Particular solutions in a notched heptagon

The vertices are A(0, 0), B(3, 0), C(6, 2), D(7, 3), E(6, 4), F(3, 5) and G(3, 2), anticlockwise. Enclose the lowest eigenvalues of the continuum −∇² with hard walls.

Bounds are rounded outwards (lower ones down, upper ones up), and the relative error ε is rounded up.

In polar coordinates about a corner, with θ = 0 on the next side and continuous across the polygon, write [ν] = J_ν(1.36r) sin νθ. If ν is a multiple of 180°/angle, this vanishes on both adjacent sides. The sum u of the terms below solves −∇²u = 1.36²u exactly, and is fitted to be small on the walls. Every fit starts from an accurate finite-element estimate of the level.

corner | angle | terms | r, θ at (4.5, 3) | value there
A | 33.69° | −1.05[5.343] | 5.408, 33.7° | 0
B | 146.31° | 0.15[1.230] − 0.07[2.461] − 0.58[3.691] | 3.354, 29.7° | −0.2517
C | 168.69° | 0.32[1.067] + 0.13[2.134] + 0.23[3.201] | 1.803, 101.3° | 0.1038
D | 90° | 0.28[2] | 2.500, 45.0° | 0.1315
E | 153.43° | 0.57[1.173] + 0.08[2.346] − 0.83[3.519] | 1.803, 52.1° | 0.2951
F | 71.57° | −0.39[2.515] | 2.500, 36.9° | −0.1750
G | 236.31° | 0.98[0.762] − 0.79[1.523] + 0.6[2.285] + 0.35[3.047] − 0.5[3.809] | 1.803, 180.0° | 0.8965

side | u at its midpoint, corner by corner | proved bound on its size along the side
AB | 0.0045 + 0.0042 + 0.0006 − 0.0757 + 0.0586 = −0.0078 | 0.0097
BC | −0.3374 + 0.0163 + 0.2186 + 0.0027 + 0.0953 = −0.0045 | 0.019
CD | 0.0674 − 0.0249 + 0.0749 + 0.0056 − 0.1068 = 0.0162 | 0.019
DE | 0.092 − 0.050 + 0.151 − 0.016 − 0.157 = 0.020 | 0.022
EF | 0.113 − 0.091 − 0.073 + 0.049 + 0.008 = 0.006 | 0.027
FG | 0.365 + 0.067 − 0.111 − 0.030 − 0.290 = 0.001 | 0.027
GA | 0.0279 + 0.0169 − 0.0265 − 0.0116 − 0.0027 = 0.0040 | 0.015

On the disc of radius 1.4 about (4.5, 3), the angular mean of u is 1.0002 J₀(1.36r), whose square integrates to 1.0002²π×1.4²(J₀² + J₁²), with J₀ = 0.2795 and J₁ = 0.5811 at the rim. So ‖u‖ ≥ 1.60. Then ε = (wall maximum)√area/‖u‖ ≤ 0.027√14.5/1.60 ≤ 0.065, and Moler–Payne puts a level between 1.36²/(1 ± ε), in [1.73, 1.98]. It is λ₁, since finite elements prove λ₂ ≥ 3.75. Longer sums, with the wavenumber refitted, give:

terms | relative error ε | lower | upper | time
24 | 0.0082 | 1.838 | 1.869 | 0.5 s
32 | 0.00063 | 1.8526 | 1.8550 | 0.6 s
40 | 0.00027 | 1.8532 | 1.8543 | 0.6 s
48 | 8.7×10⁻⁶ | 1.853767 | 1.853800 | 0.5 s

With one corner left out and all 40 terms placed at the others, ε is 0.32 without G (ν = 0.762), 0.027 without E (ν = 1.173), 0.019 without C (ν = 1.067), 0.0068 without B (ν = 1.230), 0.00072 without F (ν = 2.515), 0.00046 without D (ν = 2) and 0.00034 without A (ν = 5.343).

Higher levels are enclosed in the same way, and numbered by finite-element bounds on their neighbours.

level | the one before ≤ | the next ≥ | ε, 48 terms | enclosure
2 | 1.86 | 4.58 | 8.5×10⁻⁵ | 3.80511 to 3.80577
3 | 3.81 | 5.31 | 0.00012 | 4.6483 to 4.6495
4 | 4.65 | 7.40 | 0.00029 | 5.3957 to 5.3989